Casimir bounds for Cu₅Mn₅ as a 10-site fragment of the triangular lattice

Sites 1, 2, 5, 9, 10 are Cu²⁺ (s = 1/2); sites 3, 4, 6, 7, 8 are Mn²⁺ (s = 5/2). H = Σ J Sᵢ·Sⱼ over 17 bonds (model values, cm⁻¹):
J = 60 on 1–2, 9–10
J = 10 on 1–3, 2–3, 2–4, 3–5, 4–5, 5–6, 5–7, 5–8, 7–9, 7–10, 8–10
J = 3 on 3–4, 4–6, 6–8, 7–8
Bound E₀, the lowest of its 248,832 energies, by splitting H into solvable pieces.

Bounds are rounded outwards (lower ones down, upper ones up). Gaps, the slack and its shares come from the printed numbers.

If H is a sum of pieces, E₀ is at least the sum of their lowest eigenvalues. S(A) sums the spins on the sites A, so S(A)² = Σ s(s+1) + 2Σ Sᵢ·Sⱼ. Two such spins of sizes a and b, coupled to c (written a ⊗ b → c), have S(A)·S(B) = [c(c+1) − a(a+1) − b(b+1)]/2. Images are under (1 9)(2 10)(3 7)(4 8).

Minimizing each bond, E₀ ≥ −2×60×(1/2)×(1/2 + 1) − 11×10×(1/2)×(5/2 + 1) − 4×3×(5/2)×(5/2 + 1) = −387.5. That would need S₄·S(2,3,5,6) = −2×1.75 − 2×8.75 = −21, below its minimum −17.5.

A star is a site with some of its neighbours. A linear program shares the couplings among stars:
  10 S₅·S(3,4,6,7,8) ≥ −10×(1/2)×(25/2 + 1) = −67.5
  10 S₂·S(1,3,4) ≥ −10×(1/2)×(11/2 + 1) = −32.5; likewise S₁₀·S(7,8,9)
  10 S₁·S(2,3) ≥ −10×(1/2)×(3 + 1) = −20; likewise S₉·S(7,10)
  3 S₄·S(3,6) ≥ −3×(5/2)×(5 + 1) = −45; likewise S₈·S(6,7)
  40 S₁·S₂ ≥ −40×(1/2)×(1/2 + 1) = −30; likewise S₉·S₁₀
Pairs in several pieces get their full J: 40 + 2×10 = 60 on 1–2 (and pairs equivalent by symmetry). So E₀ ≥ −67.5 − 2×32.5 − 2×20 − 2×45 − 2×30 = −322.5. No weights do better: ⟨Sᵢ·Sⱼ⟩ = −0.75 on 1–2, 9–10; −1.25 on 1–3, 2–3, 2–4, 3–5, 4–5, 5–7, 5–8, 7–9, 7–10, 8–10; −8.75 on 3–4, 7–8; −6.25 on 4–6, 6–8; −1.75 on 5–6 obeys all such inequalities at this energy. But it makes S(2,3,4)² = 18.25 + 2×(−2×1.25 − 8.75) = −4.25, below its minimum 0.75.

Adding triangles:
  4 S₅·S(3,4,6,7,8) ≥ −4×(1/2)×(25/2 + 1) = −27
  5 S(1,2,3)² ≥ 5×(3/2)×(5/2) = 18.75; likewise S(7,9,10)²
  10 S₂·S(1,4) ≥ −10×(1/2)×(3 + 1) = −20; likewise S₁₀·S(8,9)
  1.5 S(3,4,5)² ≥ 1.5×(1/2)×(3/2) = 1.125; likewise S(5,7,8)²
  1.5 S(4,5,6)² ≥ 1.5×(1/2)×(3/2) = 1.125; likewise S(5,6,8)²
  3 S₅·S(3,7) ≥ −3×(1/2)×(5 + 1) = −9
  40 S₁·S₂ ≥ −40×(1/2)×(1/2 + 1) = −30; likewise S₉·S₁₀
Pairs in several pieces get their full J: 40 + 2×10 = 60 on 1–2; 4 + 2×3 = 10 on 3–5, 4–5, 5–6 (and pairs equivalent by symmetry). Subtract the squares' s(s+1) terms, 26×0.75 + 22×8.75 = 212. So E₀ ≥ −27 + 2×18.75 − 2×20 + 2×1.125 + 2×1.125 − 9 − 2×30 − 212 = −306. Bicliques such as S(1,4)·S(2,3) gain nothing.

S(A)², S(B)² and S(A)·S(B) commute, so mixed pieces are solvable too, bonded or not:
  7.6 S₅·S(3,4,6,7,8) + 0.4 S(3,4,6,7,8)² is least at 1/2 ⊗ 9/2 → 4: 7.6×(−2.75) + 0.4×24.75 = −11
  −0.8 S₃·S(6,7,8) + 0.3 S(6,7,8)² is least at 5/2 ⊗ 5/2 → 5: −0.8×6.25 + 0.3×8.75 = −2.375 [2 images]
  1.6 S(3,6)·S(4,5) + 0.4 S(3,6)² + 1.2 S(4,5)² is least at 5 ⊗ 3 → 2: 1.6×(−18) + 0.4×30 + 1.2×12 = −2.4 [2 images]
  −1.4 S₆·S(3,5,7) + 0.4 S(3,5,7)² is least at 5/2 ⊗ 7/2 → 6: −1.4×8.75 + 0.4×15.75 = −5.95
  10 S₂·S(1,4) ≥ −10×(1/2)×(3 + 1) = −20; likewise S₁₀·S(8,9)
  10 S₃·S(1,2) + 17.5 S(1,2)² is least at 5/2 ⊗ 1 → 3/2: 10×(−3.5) + 17.5×2 = 0 [2 images]
  15 S₁·S₂ ≥ −15×(1/2)×(1/2 + 1) = −11.25; likewise S₉·S₁₀
  −0.8 S₄·S₈ ≥ −0.8×(5/2)×(5/2) = −5
  0.6 S₅·S₆ ≥ −0.6×(1/2)×(5/2 + 1) = −1.05
Pairs in several pieces get their full J: 35 + 15 + 10 = 60 on 1–2; 1.6 + 0.8 + 0.6 = 3 on 3–4, 4–6; 7.6 + 1.6 + 0.8 = 10 on 3–5; 2×0.8 + 0.6 − 0.8 − 1.4 = 0 on 3–6; 2×0.8 − 2×0.8 = 0 on 3–7; 0.8 − 0.8 = 0 on 3–8, 4–8; 7.6 + 2.4 = 10 on 4–5; 7.6 + 2×1.6 + 0.6 − 1.4 = 10 on 5–6 (and pairs equivalent by symmetry). Subtract the squares' s(s+1) terms, 72.8×0.75 + 8.6×8.75 = 129.85. So E₀ ≥ −11 − 2×2.375 − 2×2.4 − 5.95 − 2×20 − 2×11.25 − 5 − 1.05 − 129.85 = −224.9.

Any state's mean energy bounds E₀ from above. A collinear state with 2, 3, 6, 7, 10 down frustrates 2–3, 4–5, 5–8, 7–10 and gives −4×18.75 − 2×15 − 7×12.5 + 4×12.5 = −142.5. In a coupled state Sᵢ acts as gᵢS(A) (projection theorem), with g = 1 at first. Joining A to B adds the energy K times the product S(A)·S(B), where K = Σ J gᵢgⱼ over the bonds between them:
  Align S(3,6) to 5: g = 1/2.
  Align S(5,8) to 3: g = 1/6 for s = 1/2 and 5/6 for s = 5/2, inner bonds 10×1.25 = 12.5.
  S₁ with S₂, 1/2 ⊗ 1/2 → 0: product (0 − 0.75 − 0.75)/2 = −0.75, K = 60, energy −45.
  S₉ with S₁₀, 1/2 ⊗ 1/2 → 0: product (0 − 0.75 − 0.75)/2 = −0.75, K = 60, energy −45.
  S(3,6) with S₄, 5 ⊗ 5/2 → 5/2: product (8.75 − 30 − 8.75)/2 = −15, K = 2×3×(1/2) = 3, energy −45; g scales by (30 − 15)/8.75 = 12/7 and −5/7.
  S(3,4,6) with S₇, 5/2 ⊗ 5/2 → 5: product (30 − 8.75 − 8.75)/2 = 6.25, K = 0, energy 0; g scales by 1/2 and 1/2.
  S(3,4,6,7) with S(5,8), 5 ⊗ 3 → 2: product (6 − 30 − 12)/2 = −18, K = 2×10×(1/6)×(3/7) + 10×(−5/14)×(1/6) + 3×(3/7)×(5/6) + 10×(1/6)×(1/2) + 3×(1/2)×(5/6) = 335/84, energy −1005/14.
So E₀ ≤ 12.5 − 3×45 − 1005/14 = −1360/7, with S = 2 carried by S(3…8).

method | certified E₀ | relative gap to −204.50
17 bonds | ≥ −387.50 | 89%
+ 84 stars | ≥ −322.50 | 58%
+ 8 triangles | ≥ −306.00 | 50%
+ 7 bicliques | ≥ −306.00 | 50%
14 pieces as above | ≥ −224.90 | 10%
best mixed pieces found (1 s) | ≥ −223.20 | 9.1%
SDP, ⟨O†O⟩ ≥ 0 for O linear in the spins (25 moments, <0.1 s) | ≥ −280.43 | 37%
SDP, O quadratic (449 moments, 0.3 s) | ≥ −204.81 | 0.15%
collinear | ≤ −142.50 | 30%
coupled | ≤ −194.28 | 5.0%
matrix-product state (80 multiplets kept, S = 2, 1 s) | ≤ −204.50 | 0

Uncertified ⟨Sᵢ·Sⱼ⟩, averaged over images, in the matrix-product state (coupled state in brackets): −0.67 (−0.75) on 1–2, −0.75 (0.00) on 1–3, 0.64 (0.00) on 2–3, −0.83 (0.00) on 2–4, −7.55 (−7.50) on 3–4, −1.41 (−1.39) on 3–5, 1.16 (1.16) on 4–5, −7.03 (−6.96) on 4–6, −1.29 (−1.29) on 5–6. The last split's slack, −204.5 + 224.9 = 20.4, divides among its pieces by how far their means in that state (from unrounded correlations) exceed their minima:
piece | mean | minimum | share with images
10 S₂·S(1,4) | −14.95 | −20 | 50%
10 S₃·S(1,2) + 17.5 S(1,2)² | 1.7 | 0 | 17%
15 S₁·S₂ | −10.05 | −11.25 | 12%
1.6 S(3,6)·S(4,5) + 0.4 S(3,6)² + 1.2 S(4,5)² | −1.70 | −2.4 | 7%
7.6 S₅·S(3,4,6,7,8) + 0.4 S(3,4,6,7,8)² | −9.85 | −11 | 6%
−0.8 S₄·S₈ | −4.28 | −5 | 4%
−0.8 S₃·S(6,7,8) + 0.3 S(6,7,8)² | −2.13 | −2.375 | 2%
−1.4 S₆·S(3,5,7) + 0.4 S(3,5,7)² | −5.47 | −5.95 | 2%
0.6 S₅·S₆ | −0.77 | −1.05 | 1%
Rounding makes the shares total 101%.